Chiral XY chain with a biquadratic coupling in the potential 1.5(1 − cos x) + 0.2(1 − cos 2x)

An infinite classical chain has planar spins at angles xᵢ, and H = Σ [W(xᵢ₊₁ − xᵢ) + V(xᵢ)], with W(d) = 1 − cos(d − a) + 0.5(1 − cos 2d) and V(x) = 1.5(1 − cos x) + 0.2(1 − cos 2x). Bound the least energy per site, E₀, over all configurations and mean twists, for a = 30°, 55°, 100°, 105°, 135° and 170°.

Bounds are rounded outwards (lower ones down, upper ones up). Gaps come from the printed bounds.

Give the link from x to y the energy W(y − x) + (V(x) + V(y))/2 + u(y) − u(x). For any bounded u the last two terms telescope, so the cheapest link bounds E₀ from below. The symmetry (x, y) → (−y, −x) allows an odd u, so take u = Σ bₘ sin mx, with m = 1 to n. A linear program chooses the bₘ, and interval arithmetic on a refined grid, with a bound on the curvature between its points, proves each minimum. By periodicity only |y − x − a| ≤ π matters.

For a = 30°, the trial state, from a search of periodic ones, has every x = 0°. It gives E₀ ≤ 0.13398, while states with mean steps of 51.4° and 60° lie 669% and 781% higher (such comparisons use unrounded energies, and omit rivals with periods over 7 sites, which can lie closer or slightly lower). With u = 0 a cheapest link runs from about −4° to 4°, and changes sin x by 0.14, which a chain cannot do on average. Percentages are relative to the upper bound.

n | bₘ | lower bound | gap
0 | – | 0.0977 | 27%
1 | 0.5 | 0.13397 | 0.0075%

For a = 55°, the trial state has every x = 0°. It gives E₀ ≤ 0.42643, while states with mean steps of 51.4° and 60° lie 160% and 188% higher. With u = 0 a cheapest link runs from about −7° to 7°, and changes sin x by 0.24.

n | bₘ | lower bound | gap
0 | – | 0.320 | 25%
1 | 0.8 | 0.42636 | 0.016%

For a = 100°, the trial state has every x = 0°. It gives E₀ ≤ 1.17365, while states with mean steps of 51.4° and 60° lie 20% and 23% higher. With u = 0 a cheapest link runs from about −12° to 12°, and changes sin x by 0.42.

n | bₘ | lower bound | gap
0 | – | 0.973 | 17%
1 | 0.775 | 1.16454 | 0.78%
2 | 0.776, 0.100 | 1.17363 | 0.0017%

For a = 105°, the trial state has every x = 0°. It gives E₀ ≤ 1.25882, while states with mean steps of 51.4° and 60° lie 15% and 17% higher. With u = 0 a cheapest link runs from about −12° to 12°, and changes sin x by 0.42.

n | bₘ | lower bound | gap
0 | – | 1.059 | 16%
1 | 0.69 | 1.2425 | 1.3%
2 | 0.69, 0.13 | 1.25876 | 0.0048%

For a = 135°, the trial state takes x = 0°, 12.9°, 180°, 347.1° and repeats 360° further on, a mean step of 90°. It gives E₀ ≤ 1.67088, while states with mean steps of 102.9° and 72° lie 0.11% and 0.26% higher. With u = 0 a cheapest link runs from about −11° to 11°, and changes sin x by 0.38. A step is skipped if the linear program's unrounded optimum gains under 0.1% on the step before.

n | bₘ | lower bound | gap
0 | – | 1.5731 | 5.9%
1 | 0.227 | 1.6458 | 1.5%
2 | 0.16, 0.07 | 1.66294 | 0.48%
3 | – | gains under 0.1% | –
5 | not listed | 1.66984 | 0.062%

For a = 170°, the trial state takes x = 0°, 180° and repeats 360° further on, a mean step of 180°. It gives E₀ ≤ 1.51520, while states with mean steps of 154.3° and 144° lie 4.2% and 5.9% higher. With u = 0 a cheapest link runs from about −174° to 2°, and changes sin x by 0.14.

n | bₘ | lower bound | gap
0 | – | 1.50911 | 0.40%
1 | – | gains under 0.1% | –
2 | 0, −0.1 | 1.51505 | 0.0099%

The lower bounds took 3 s.